4-state Potts model on the kagome lattice, with J₁, J₂ and J₃′

The infinite kagome lattice consists of the integer points (x, y) with x and y not both even, with metric R² = x² + xy + y². Each site has one of 4 colours s, and H = Σ J δ(sᵢ, sⱼ), counting each pair once, with couplings labelled by symmetry class.

class | R² | example | pairs per site
1 | 1 | (1,0) to (0,1) | 2
2 | 3 | (−1,0) to (0,1) | 2
3′ | 4 | (−1,0) to (1,0), no site at its midpoint | 1

Bound the ground-state energy per site, E₀, for (J₁, J₂, J₃′) = (−3, 3, −2), (−5, 2, 2), (−6, 1, 1), (20, 21, 21), (8, 1, 2) and (3, 2, 1).

With spatial averages P = ⟨δ(sᵢ, sⱼ)⟩, the energy per site is E = 2J₁P₁ + 2J₂P₂ + J₃′P₃′. An inequality that holds in every state of a small cluster can be averaged over all the cluster's symmetry images. That makes it a linear constraint on these moments in any configuration, periodic or not. Below, a, b, c, … are the values on a cluster's sites, in order, and brackets give the classes of their pairs. Each step adds a constraint that the last optimum violates, and minimizes E again. The steps were picked from a wider search, with the final certificate known.

For (−3, 3, −2), E = −6P₁ + 6P₂ − 2P₃′. Term by term, E ≥ −8 at the moments (P₁, P₂, P₃′) = (1, 0, 1).
On the triangle a (1,0), b (−1,1), c (0,1) [ac, bc in class 1; ab in 2], weights 1, 1, −1 give ⟨Σ N²⟩ = 3 − 4P₁ + 2P₂ ≥ 1, or L₁ = 1 − 2P₁ + P₂ ≥ 0. Here N is the total weight of the sites of one colour, and 4 integers with a given sum have the least Σ N² when as equal as possible. It was −1 at the last optimum; now linear programming gives E ≥ −5 at (1/2, 0, 1).
On the right triangle a (−1,0), b (1,0), c (0,1) [bc in 1; ac in 2; ab in 3′], weights 1, −1, 1 give ⟨Σ N²⟩ = 3 − 2P₁ + 2P₂ − 2P₃′ ≥ 1, or L₂ = 1 − P₁ + P₂ − P₃′ ≥ 0. It was −1/2; now E ≥ −4 at (1/2, 0, 1/2).
On a (1,−1), b (−1,0), c (1,0), d (0,1) [ac, cd in 1; ab, ad, bd in 2; bc in 3′], weights 1, 1, −1, 1 give ⟨Σ N²⟩ = 4 − 4P₁ + 6P₂ − 2P₃′ ≥ 1+1, or L₃ = 1 − 2P₁ + 3P₂ − P₃′ ≥ 0. It was −1/2; now E ≥ −10/3 at (2/3, 1/3, 2/3).
On a (0,−1), b (−1,0), c (1,0), d (−1,1), e (0,1) [ab, bd, ce, de in 1; ac, ad, be, cd in 2; ae, bc in 3′], weights 1, −1, 1, 1, −1 give ⟨Σ N²⟩ = 5 − 8P₁ + 8P₂ − 4P₃′ ≥ 1, or L₄ = 1 − 2P₁ + 2P₂ − P₃′ ≥ 0. It was −1/3; now E ≥ −3 at (1/2, 0, 0).
The certificate is E + 3 = 3L₄ + P₃′, in which no term is negative. From above, a search of periodic cells suggests colour 1 at (1,0), (0,1), (1,1); colour 2 at (3,0), (2,1), (3,1); otherwise colour 3, with periods (2,2), (−2,4) (9-site √3×√3 cell). Per cell 9 of 18, 0 of 18 and 0 of 9 pairs are alike, which matches the optimum, so E₀ = −3.
Relative to the ordering energy (a uniformly random configuration’s energy minus this one’s), −1/2 + 3 = 5/2, the gap went 200%, 80%, 40%, 13%, 0, and dropping one constraint reopens it to 13% (L₄). For general couplings the multipliers are −2J₁ − 2J₂ on L₁, J₁ + 2J₂ on L₄ and J₁ + 2J₂ + J₃′ on P₃′. Varying J₃′ alone, the proof holds for J₃′ ≥ −3. Below −3 the structure is beaten by colour 1 everywhere, with moments (1, 1, 1).

For (−5, 2, 2), E = −10P₁ + 4P₂ + 2P₃′. With L₁ to L₄, E ≥ −6 at (1, 1, 0).
On the sites of L₂, weights 1, 1, −1 give ⟨Σ N²⟩ = 3 − 2P₁ − 2P₂ + 2P₃′ ≥ 1, or L₅ = 1 − P₁ − P₂ + P₃′ ≥ 0. It was −1; now E ≥ −16/3 at (2/3, 1/3, 0).
The certificate is E + 16/3 = (14/3)L₁ + (2/3)L₅ + (4/3)P₃′. Take colour 1 at (1,0), (0,1), (1,1), (3,1), (3,2), (2,3); otherwise colour 2, with periods (4,0), (0,4) (12-site 2×2 cell). Per cell 16 of 24, 8 of 24 and 0 of 12 pairs are alike, which matches the optimum, so E₀ = −16/3.
Relative to the ordering energy, −1 + 16/3 = 13/3, the gap went 15%, 0, and dropping one constraint reopens it to 27% (L₁) or 15% (L₅). The simpler choice of colour 1 at (1,0), (0,1), (1,1); colour 2 at (3,0), (2,1), (3,1); otherwise colour 3, with periods (2,2), (−2,4) (9-site √3×√3 cell) has moments (1/2, 0, 0), so the certificate's nonzero term is L₅ = 1/2, and it lies (2/3)·(1/2) = 1/3 above the lower bound.

For (−6, 1, 1), E = −12P₁ + 2P₂ + P₃′. With L₁ to L₅, E ≥ −9 at (1, 1, 1).
The certificate is E + 9 = 3L₁ + L₅ + 5(1 − P₁). Take colour 1 everywhere. Per cell 6 of 6, 6 of 6 and 3 of 3 pairs are alike, which matches the optimum, so E₀ = −9.
Relative to the ordering energy, −9/4 + 9 = 27/4, dropping one constraint reopens the gap to 15% (L₅). Dropping just L₁ costs nothing. As P₂ = 1 + L₁ − 2(1 − P₁), and P₂ ≤ 1 always, any configuration within ε of E₀ has 1 − (2/5)ε ≤ P₂ ≤ 1.

For (20, 21, 21), E = 40P₁ + 42P₂ + 21P₃′. With L₁ to L₅, E ≥ 0 at (0, 0, 0).
On the sites of L₄, unit weights give ⟨Σ N²⟩ = 5 + 8P₁ + 8P₂ + 4P₃′ ≥ 4+1+1+1, or L₆ = −1 + 4P₁ + 4P₂ + 2P₃′ ≥ 0. It was −1; now E ≥ 10 at (1/4, 0, 0).
On the regular hexagon a (0,−1), b (1,−1), c (−1,0), d (1,0), e (−1,1), f (0,1) [ab, ac, bd, ce, df, ef in 1; ad, ae, bc, bf, cf, de in 2; af, be, cd in 3′], unit weights give ⟨Σ N²⟩ = 6 + 12P₁ + 12P₂ + 6P₃′ ≥ 4+4+1+1, or L₇ = −2 + 6P₁ + 6P₂ + 3P₃′ ≥ 0. It was −1/2; now E ≥ 40/3 at (1/3, 0, 0).
The certificate is E − 40/3 = (20/3)L₇ + 2P₂ + P₃′. Take colour 1 at (3,0), (0,1); colour 2 at (1,0), (1,1); colour 3 at (2,1), (3,1); otherwise colour 4, with periods (2,2), (−2,4) (9-site √3×√3 cell). Per cell 6 of 18, 0 of 18 and 0 of 9 pairs are alike, which matches the optimum, so E₀ = 40/3.
Relative to the ordering energy, 103/4 − 40/3 = 149/12, the gap went 107%, 27%, 0, and dropping one constraint reopens it to 27% (L₇). In this structure (1,3) and its periodic copies can each change at no cost, and no two share a term, so the residual entropy is at least (1/9) ln 2 per site.

For (8, 1, 2), E = 16P₁ + 2P₂ + 2P₃′. With L₁ to L₇, E ≥ 2/3 at (0, 1/3, 0).
The certificate is E − 2/3 = (1/3)L₇ + 14P₁ + P₃′. Take colour 1 at (0,1), (2,1); colour 2 at (3,1), (0,3), (2,3); colour 3 at (1,0), (1,2), (3,3); otherwise colour 4, with periods (4,0), (0,4) (12-site 2×2 cell). Per cell 0 of 24, 8 of 24 and 0 of 12 pairs are alike, which matches the optimum, so E₀ = 2/3.
Relative to the ordering energy, 5 − 2/3 = 13/3, dropping one constraint reopens the gap to 3.8% (L₇). For general couplings the multipliers are J₂/3 on L₇, 2J₁ − 2J₂ on P₁ and J₃′ − J₂ on P₃′. Varying J₂ alone, the proof holds for 0 ≤ J₂ ≤ 2. Below 0 the structure is beaten by colour 1 where x − y ≡ 0 mod 3; colour 2 for 1; otherwise colour 3 (9-site √3×√3 cell), with moments (0, 1, 0). Above 2 it is beaten by colour 1 at (1,1); colour 2 at (1,3); colour 3 at (1,0), (1,2); otherwise colour 4, with periods (2,0), (−2,4) (6-site cell), with moments (0, 0, 2/3).

For (3, 2, 1), E = 6P₁ + 4P₂ + P₃′. With L₁ to L₇, E ≥ 2/3 at (0, 0, 2/3).
The certificate is E − 2/3 = (1/3)L₇ + 4P₁ + 2P₂. Take colour 1 at (1,1); colour 2 at (1,3); colour 3 at (1,0), (1,2); otherwise colour 4, with periods (2,0), (−2,4) (6-site cell). Per cell 0 of 12, 0 of 12 and 4 of 6 pairs are alike, which matches the optimum, so E₀ = 2/3.
Relative to the ordering energy, 11/4 − 2/3 = 25/12, dropping one constraint reopens the gap to 8.0% (L₇). The simpler choice of colour 1 at (1,0); colour 2 at (1,1); otherwise colour 3, with periods (2,0), (0,2) (3-site cell) has moments (0, 0, 1), so the certificate's nonzero term is L₇ = 1, and it lies (1/3)·1 = 1/3 above the lower bound.

The searches whose results were kept took 0.2 s.